Weighted clusters for the spin-1/2 Heisenberg model on the simplex-decorated hyperoctagon lattice, J = (1, 1)

Spins 1/2 sit on the infinite hyperoctagon lattice with every site replaced by a fully connected group of sites, one for each of its bonds. Its 3D cell has twelve sites (A1 to A12), and A11(0,0,1) is A11 shifted by (0,0,1) cells. Each cell's 18 bonds form two symmetry classes:
class 1, J₁ = 1: A1–A9, A1–A11, A2–A3, A2–A4, A3–A4, A5–A7, A5–A8, A6–A10, A6–A12, A7–A8, A9–A11, A10–A12 (making triangles)
class 2, J₂ = 1: A1–A2, A3–A5, A4–A6, A7–A11(0,0,1), A8–A10(−1,0,0), A9–A12(0,1,0) (making dimers)
H = Σ J Sᵢ·Sⱼ counts each bond once, with ħ = 1. Bound the ground-state energy per site, e.

Bounds are rounded outwards (lower ones down, upper ones up), and a tiny safety margin can shift even round values. Unless stated otherwise, gaps and percentages come from the printed numbers.

Let c₁, c₂ be the means of ⟨S·S⟩ over each class. Then e = c₁ + 0.5 c₂. Adding angular momenta shows 2c₁ + c₂ ≥ −5/4 on a three-arm star (A1, A2, A9, A11). Multiplying by 0.5 gives e ≥ −0.6250.

Any state bounds e from above. These repeat a unit along the given cell vectors, perhaps with commuting or disjoint gates on top, so that interval arithmetic can evaluate them on the infinite lattice.
optimized unit | repeated by | e ≤
twelve unentangled spins | (1,0,0) (0,1,0) (0,0,1) | −0.25 + 10⁻⁶
twelve spins with 18 commuting gates exp(−iθSᶻSᶻ), one a bond, in local axes | (1,0,0) (0,1,0) (0,0,1) | −0.4007
one 12-site cluster | (1,0,0) (0,1,0) (0,0,1) | −0.3980
one 12-site cluster joined by three 4-site gates | (1,0,0) (0,1,0) (0,0,1) | −0.4438

For Anderson's cluster bound, spread one cell's total couplings, 12 for c₁ and 6 for c₂, over the matching terms in a cluster, to make an operator W. Averaged over its symmetry copies, ⟨W⟩ = 12e in the ground state, so e ≥ λ/12 for its lowest eigenvalue λ. The weights can be tuned, and other terms added with weights that cancel over equivalent places, since neither changes that average. These are six of 43 clusters tried with tuned weights, each the best trade-off of bound and simplicity in its size range, except IV, picked as a weaker contrast:
I, A1 with its three neighbours: A1, A2, A9, A11
II, A1 with its three neighbours and four further sites: A1, A2, A9, A11, A3, A4, A7(0,0,−1), A12(0,1,0)
III, A1 with its three neighbours and six further sites: A1, A2, A9, A11, A7(0,0,−1), A12(0,1,0), A8(0,0,−1), A10(0,1,0), A5(0,0,−1), A6(0,1,0)
IV, a class-2 bond with its four neighbours and four further sites: A1, A2, A3, A4, A9, A11, A5, A6, A7(0,0,−1), A12(0,1,0)
V, a class-1 triangle with its three neighbours and six further sites: A1, A9, A11, A2, A7(0,0,−1), A12(0,1,0), A3, A4, A5(0,0,−1), A6(0,1,0), A8(0,0,−1), A10(0,1,0)
VI, A1 with its three neighbours and ten further sites: A1, A2, A9, A11, A3, A4, A7(0,0,−1), A12(0,1,0), A8(0,0,−1), A10(0,1,0), A5(0,0,−1), A6(0,1,0), A5, A6

The table has certified lower bounds on e, with the number of free weights in brackets. The gap is from a row's best bound to the best trial state's energy, relative to that energy's magnitude, 0.4438.
cluster | sites | bonds by class | equal weights | tuned weights | added pair terms | added four-site terms | gap | seconds
I | 4 | 3+1 | −0.6251 | −0.5088 (1) | none free | none free | 15% | <0.1
II | 8 | 6+3 | −0.5417 | −0.4831 (4) | −0.4777 (8) | −0.4762 (31) | 7.3% | 0.3
III | 10 | 9+3 | −0.5614 | −0.4765 (5) | −0.4760 (14) | −0.4756 (116) | 7.2% | 0.9
IV | 10 | 6+5 | −0.4986 | −0.4831 (2) | −0.4775 (5) | −0.4756 (20) | 7.2% | 0.6
V | 12 | 12+3 | −0.5739 | −0.4757 (2) | −0.4757 (3) | −0.4756 (11) | 7.2% | 0.7
VI | 14 | 12+5 | −0.5365 | −0.4721 (8) | −0.4699 (32) | not run | 5.9% | 4
On VI, tuned weights close 69% of the gap from −0.5365 and added pair terms 2.4%.

Number the sites of VI from 1 to 14. Each row's terms share its weight evenly.
for | terms | equal weight | mean in a ground state of that W | tuned weight
c₁ | 1–3, 1–4 | 2 | −0.140 | 4.43
c₁ | 2–5, 2–6 | 2 | −0.140 | 2.13
c₁ | 3–4 | 1 | −0.127 | 1.88
c₁ | 5–6 | 1 | −0.127 | 0.47
c₁ | 7–9, 8–10 | 2 | 0.000 | 1.33
c₁ | 7–11, 8–12 | 2 | 0.000 | 1.32
c₁ | 9–11, 10–12 | 2 | −0.750 | 0.44
c₂ | 1–2 | 1.2 | −0.645 | 2.3
c₂ | 3–8, 4–7 | 2.4 | −0.697 | 3.46
c₂ | 5–13, 6–14 | 2.4 | −0.697 | 0.24
Equal weights let c₁ be −0.750 on 9–11 but 0.000 on the equivalent 7–9. Tuning gives these two terms the weights 0.22 and 0.67, and both means become −0.180 in a mixture of the tuned W's lowest states. For total Sᶻ = 0, 1, 2, 3, 4, W's lowest levels are −5.6655, −5.6643, −5.6298, −5.4163, −4.9897, and no other sector goes below the least of them. With these rounded weights, interval Cholesky factorization proves W ≥ −5.6655, so e ≥ −0.4722. The table's −0.4721 comes from a separate certificate, with the weights tuned to seven decimals.

That optimum still tells apart operators that the lattice makes equivalent. Added terms equalize the sets (a), (b) and (c) in turn, each the best of up to four tried, using eight of the 24 further free weights.
set | added terms | mean just before its turn | weight
(a) | S·S on 1–13, 1–14 | −0.116 | −0.045
(a) | S·S on 2–7, 2–8 | −0.118 | 0.134
(a) | S·S on 7–8 | −0.111 | 0.1
(a) | S·S on 13–14 | −0.180 | −0.189
(b) | S·S on 1–9, 1–10 | −0.019 | 0.149
(b) | S·S on 3–5, 4–6 | −0.047 | −0.027
(b) | S·S on 3–11, 4–12 | −0.093 | −0.122
(c) | S·S on 2–11, 2–12 | 0.043 | −0.163
(c) | S·S on 3–14, 4–13 | 0.066 | 0.031
(c) | S·S on 5–7, 6–8 | 0.063 | −0.003
(c) | S·S on 7–10, 8–9 | 0.093 | 0.135
The ten earlier weights are now 3.972, 2.383, 1.767, 0.81, 1.321, 1.314, 0.433, 2.328, 3.136, 0.536. With this rounding, W ≥ −5.6471, so e ≥ −0.4706, a gain of 0.0016. With unrounded weights, the three steps bring 40%, 38% and 22% of the gain. The table's −0.4699 comes from a separate certificate, with all 32 free weights tuned to seven decimals.

The best lower bound is the table's entry for VI with added pair terms, whose certificate isn't printed. So −0.4699 ≤ e ≤ −0.4438, which is 0.1938 to 0.2199 below the unentangled state's −0.25. Diagonalizing 12 sites with periods (1,0,0) (0,1,0) (0,0,1) gives an uncertified −0.4751, which the lower bound rules out for the infinite lattice.
uncertified mean | optimum of cluster VI | best trial state | difference × coefficient in e
c₁ | −0.1786 | −0.1376 | 0.0410
c₂ | −0.5825 | −0.6124 | −0.0150
The last column adds up to 0.0260, which differs from cluster VI's gap of 0.0261 owing to rounding.

Retuning cluster V, without added terms, at other values of J₂ gives these bounds, beside its uncertified means:
J₂ | e ≥ | c₁ | c₂
0.25 | −0.2926 | −0.24 | −0.38
0.5 | −0.3450 | −0.23 | −0.46
0.75 | −0.4064 | −0.21 | −0.52
1.25 | −0.5515 | −0.16 | −0.63
1.5 | −0.6319 | −0.14 | −0.66
2 | −0.8017 | −0.11 | −0.70
Used as a trial state at another J₂, the original ground state has energy e + (0.5 c₂)(J₂ − 1), which can't be below that row's bound. Since e ≤ −0.4438, J₂ = 2 gives c₂ ≥ (−0.8017 + 0.4438)/0.5 ≥ −0.716 and J₂ = 0.25 gives c₂ ≤ (−0.2926 + 0.4438)/(−0.375) ≤ −0.403.